Temple and Schur bounds for Mn₃Fe as a cubane

Sites 1, 3, 4 are Mn³⁺ (s = 2); site 2 is Fe³⁺ (s = 5/2). H = Σ J Sᵢ·Sⱼ over 6 bonds (model values, cm⁻¹):
J = 20 on 2–3, 2–4
J = 10 on 1–2
J = 4 on 1–3, 1–4, 3–4
Bound E(S), the lowest energy of total spin S, and find the ground state's spin.

Bounds are rounded outwards (lower ones down, upper ones up), and the terms of Schur's sum are rounded up. Errors and differences come from the printed numbers.

With S(…) summing spins, H is H₀ = 4 S₃·S₄ + 20 S₂·S(3,4) + 4 S₁·S(2,3,4) plus V = 6 S₁·S₂. If S(3,4) and S(2,3,4) have spins a and b, H₀ has Kambe's levels ε = −8 a(a+1) + 8 b(b+1) + 2 S(S+1) − 123.5. Also 6 S₁·S₂ ≥ −6×2×(5/2 + 1) = −42.

By Weyl, a sector's nth level is at least its nth ε − 42; ρ is this bound for n = 2. Its first Kambe state has ⟨H⟩ = η ≥ E, where each bond of V adds J × projection factors × the dot product of the groups it joins. V's squared elements w to other states follow from 6j symbols, and only nonzero ones are listed. Temple gives E ≥ η − Σw/(ρ − η) if η < ρ. The Schur complement gives E ≥ L if L < ρ and Σ w/(ε − 42 − L) ≤ η − L.

S = 7/2, 18 multiplets: (a, b) = (4, 3/2) at ε = −222, (4, 5/2) at −182, (3, 3/2) at −158, (4, 7/2) at −126, …
  η = −222 + 6×(−1)×3 = −240, and ρ = −224.
  To (4, 5/2) at −182: w = 6²×12 = 432
  Temple: E ≥ −240 − 432/16 ≥ −267.00, worse than Weyl's −264.
  Schur: L = −254.28 works, as 432/30.28 ≤ 14.267 ≤ 14.28.

S = 5/2, 18 multiplets: (a, b) = (4, 3/2) at ε = −236, (3, 1/2) at −196, (4, 5/2) at −196, (3, 3/2) at −172, …
  η = −236 + 6×(−1)×(−1/2) = −233, and ρ = −238.
  To (4, 5/2) at −196: w = 6²×12 = 432
  Temple fails, as η ≥ ρ.
  Schur: L = −256.44 works, as 432/18.44 ≤ 23.428 ≤ 23.44.

S = 3/2, 15 multiplets: (a, b) = (4, 3/2) at ε = −246, (3, 1/2) at −206, (4, 5/2) at −206, (3, 3/2) at −182, …
  η = −246 + 6×(−1)×(−3) = −228, and ρ = −248.
  To (4, 5/2) at −206: w = 6²×7 = 252
  Temple fails, as η ≥ ρ.
  Schur: L = −256.77 works, as 252/8.77 ≤ 28.735 ≤ 28.77.

S = 1/2, 9 multiplets: (a, b) = (4, 3/2) at ε = −252, (4, 5/2) at −212, (3, 3/2) at −188, (3, 5/2) at −148, …
  η = −252 + 6×(−1)×(−9/2) = −225, and ρ = −254.
  To (4, 5/2) at −212: w = 6²×2 = 72
  Temple fails, as η ≥ ρ.
  Schur: L = −256.31 works, as 72/2.31 ≤ 31.169 ≤ 31.31.

Diagonalization certifies −247.1532 ≤ E(7/2) ≤ −247.1531. Errors from that upper end, relative to η − E ≈ −240 + 247.1531 = 7.1531, with Schur and Ritz keeping the lowest Kambe states exactly:
  Weyl: ≥ −264 (236%)
  Temple: ≥ −267.00 (277%)
  1 state: ≥ −254.28 (99.6%), ≤ −240 (100%)
  2 to 3 states: ≥ −247.38 (3.2%), ≤ −246.71 (6.2%)
  5 states: ≥ −247.1547 (0.022%), ≤ −247.1455 (0.11%)
Second-order perturbation theory, −240 − 432/40 ≈ −250.80, is too low by 51% of η − E.

For other spins Weyl gives E(9/2) ≥ −206 from (4, 5/2), E(11/2) ≥ −128 from (4, 7/2), E(13/2) ≥ −30 from (4, 9/2), and no less for the rest. That leaves S = 1/2, 3/2, 5/2 and 7/2 open. With every sector diagonalized, E(7/2) ≤ −247.1531 and any other spin has E ≥ −242.535, so 7/2 is lowest, by at least 4.6181 cm⁻¹.